Ground state of 5 logarithmic charges on the half-line x > −1 beside 2 fixed charges

5 classical unit charges move on the half-line x > −1, with the pair energy −ln|x − x′|. Each also has the energy U(x) = x − (3/2) ln|x + 1| − 2 ln|x|, from a uniform field, a charge 3/2 fixed at −1 and a charge 2 fixed at 0. Find the lowest energy E₀, and how many charges lie on each side of 0.

Bounds, including the cost of any other n, are rounded outwards (lower ones down, upper ones up). Gaps come from the printed bounds.

With the order fixed, and the number n of charges left of 0, every term is convex, so the energy lies above its tangent plane and a stationary point is that sector's minimum. Following Stieltjes, let y = Π(x − x_i). The force on x_i from the other mobile charges is y″/(2y′), and must equal U′ = 1 − (3/2)/(x + 1) − 2/x. So (x² + x)y″ + (−2x² + 5x + 4)y′ vanishes at all 5 zeros of y, and is a multiple of y. The leading power fixes the factor as −10x + λ, with λ still free.

Moving −10xy to the left leaves a tridiagonal eigenvalue problem for λ:
1 ↦ 10x
x ↦ 8x² + 5x + 4
x² ↦ 6x³ + 12x² + 10x
x³ ↦ 4x⁴ + 21x³ + 18x²
x⁴ ↦ 2x⁵ + 32x⁴ + 28x³
x⁵ ↦ 45x⁵ + 40x⁴
The leading minors of λ minus this matrix, by the three-term recursion, are
λ
λ² − 5λ − 40
λ³ − 17λ² − 60λ + 480
λ⁴ − 38λ³ + 189λ² + 2280λ − 5760
λ⁵ − 70λ⁴ + 1293λ³ − 1864λ² − 72000λ + 130560
λ⁶ − 115λ⁵ + 4363λ⁴ − 57009λ³ − 3240λ² + 3188160λ − 5414400

The last has 6 real roots. Each gives a y with a different n, as isolating its zeros in interval arithmetic shows, so every sector is covered. Σx and E use the unrounded zeros.
λ | Σx | zeros | n | E, at least
−6.639 | 25.819 | 1.225, 2.62, 4.477, 6.968, 10.529 | 0 | −14.193077
1.791 | 21.605 | −0.684, 1.995, 3.899, 6.411, 9.984 | 1 | −13.9982
11.284 | 16.858 | −0.789, −0.463, 3.105, 5.698, 9.308 | 2 | −10.3908
22.46 | 11.27 | −0.846, −0.609, −0.32, 4.655, 8.39 | 3 | −3.1690
35.534 | 4.733 | −0.883, −0.7, −0.469, −0.231, 7.016 | 4 | 8.0517
50.569 | −2.785 | −0.908, −0.762, −0.574, −0.367, −0.173 | 5 | 23.7608
Each sector attains its E, so −14.193077 ≤ E₀ ≤ −14.193076, with n = 0. Any other n costs at least 0.19 more. For n = 0, y ≈ x⁵ − 25.82x⁴ + 239.4x³ − 982.3x² + 1750x − 1054.

Cluster bounds, for comparison. Averaging over all subsets of m charges, E is 20/(m(m − 1)) times the mean energy of a subset in the weaker field tU, with t = (m − 1)/4. The same equation gives a subset's minimum. The last column is the gap per pair, relative to the unit coupling.
m | t | best positions | minimum | factor | lower bound | gap
2 | 1/4 | 1.853, 8.463 | −1.92175 | 10 | −19.218 | 50%
3 | 1/2 | 1.507, 4.469, 9.508 | −4.92780 | 10/3 | −16.426 | 22%
4 | 3/4 | 1.333, 3.227, 5.976, 10.116 | −9.03046 | 5/3 | −15.051 | 8.6%